An image state outside a metal in a parallel magnetic field

The image charge is 1, so v = 0.25/z. In atomic units H = −½ d²/dz² + V on the continuum z > 0, with a hard wall at 0 and V = −v + 0.000002z², for B = 0.002 and an orbit centred on the wall. Enclose E, the second level.

Bounds are rounded outwards (lower ones down, upper ones up), and coefficients so as to lower each tangent and raise the parabola; even an exact value may get a small safety margin. Gaps and percentages come from the printed numbers.

Since V ≥ −0.25/z, the Coulomb level with one node, n = 2, gives E ≥ −0.25²/(2·2²) = −1/128. V is convex in 1/z, so it lies above its tangent at z = 15, 0.00134 − 0.2636/z. Hence E ≥ 0.00134 − 0.2636²/(2·2²) ≥ −0.00735. V is concave in z², so it lies below the parabola −0.01171 + 0.000005815z² that touches at z = 32. Its frequency is ω = √0.00001163, so E ≤ −0.01171 + 3.5ω ≤ 0.00023.

Some values, each from the unrounded v:
z | V | tangent | parabola
0.6 | −0.417 | −0.438 | −0.0117
2 | −0.125 | −0.130 | −0.0117
5 | −0.0500 | −0.0514 | −0.0116
10 | −0.0248 | −0.0250 | −0.0111
20 | −0.0117 | −0.0118 | −0.00938
30 | −0.00653 | −0.00745 | −0.00648
50 | 0 | −0.00393 | 0.00283
100 | 0.0175 | −0.00130 | 0.0464

Temple's E ≥ ⟨H⟩ − variance/(ρ − ⟨H⟩) needs a floor ρ under all but two levels. The tangent at z = 27, with n = 3, gives 0.00437 − 0.3288²/(2·3²) ≥ −0.00164. That is used as ρ.

Lehmann's and Ritz's bounds from z (1 + (α − 0.25)z)exp(−αz), with a geometric sequence of α chosen afresh in each row. The moments (uncertified) are Ritz's, and the variance is that of the mixture with the highest Temple bound. Gaps are relative to the last ⟨v⟩.
functions | first α | ratio | ⟨z⟩ | ⟨v⟩ | variance | lower | upper | gap/⟨v⟩ | seconds, given the α
2 | 0.15 | 1.2 | 21.5 | 0.0181 | 3.2e-7 | −0.006674 | −0.006609 | 0.0037 | 0.02
3 | 0.11 | 1.2 | 21.6 | 0.0177 | 5.5e-8 | −0.0066326 | −0.0066233 | 5.3e-4 | 0.02
4 | 0.09 | 1.2 | 21.6 | 0.0177 | 4.3e-8 | −0.0066312 | −0.0066240 | 4.1e-4 | 0.02
6 | 0.1 | 1.2 | 21.6 | 0.0176 | 5.1e-10 | −0.006625787 | −0.006625688 | 5.6e-6 | 0.03
9 | 0.09 | 1.2 | 21.6 | 0.0176 | 7.2e-12 | −0.0066257072 | −0.0066257057 | 8.5e-8 | 0.05

So −0.0066257072 ≤ E ≤ −0.0066257057. Half of the variance comes from z < 10 with two functions, and from z < 86 with 9. Relative to ⟨v⟩, the earlier lower bounds fall short of the best upper one by 6.7% (Coulomb) and 4.1% (tangent).

Some low levels:
level | tangent | parabola | lower | upper
1 | −0.03123 | −0.01371 | −0.031155 | −0.031154
2 | −0.00735 | 0.00023 | −0.006626 | −0.006625
3 | −0.00164 | 0.005945 | 0.000570 | 0.000571
4 | 0.0018 | 0.01077 | 0.005875 | 0.005881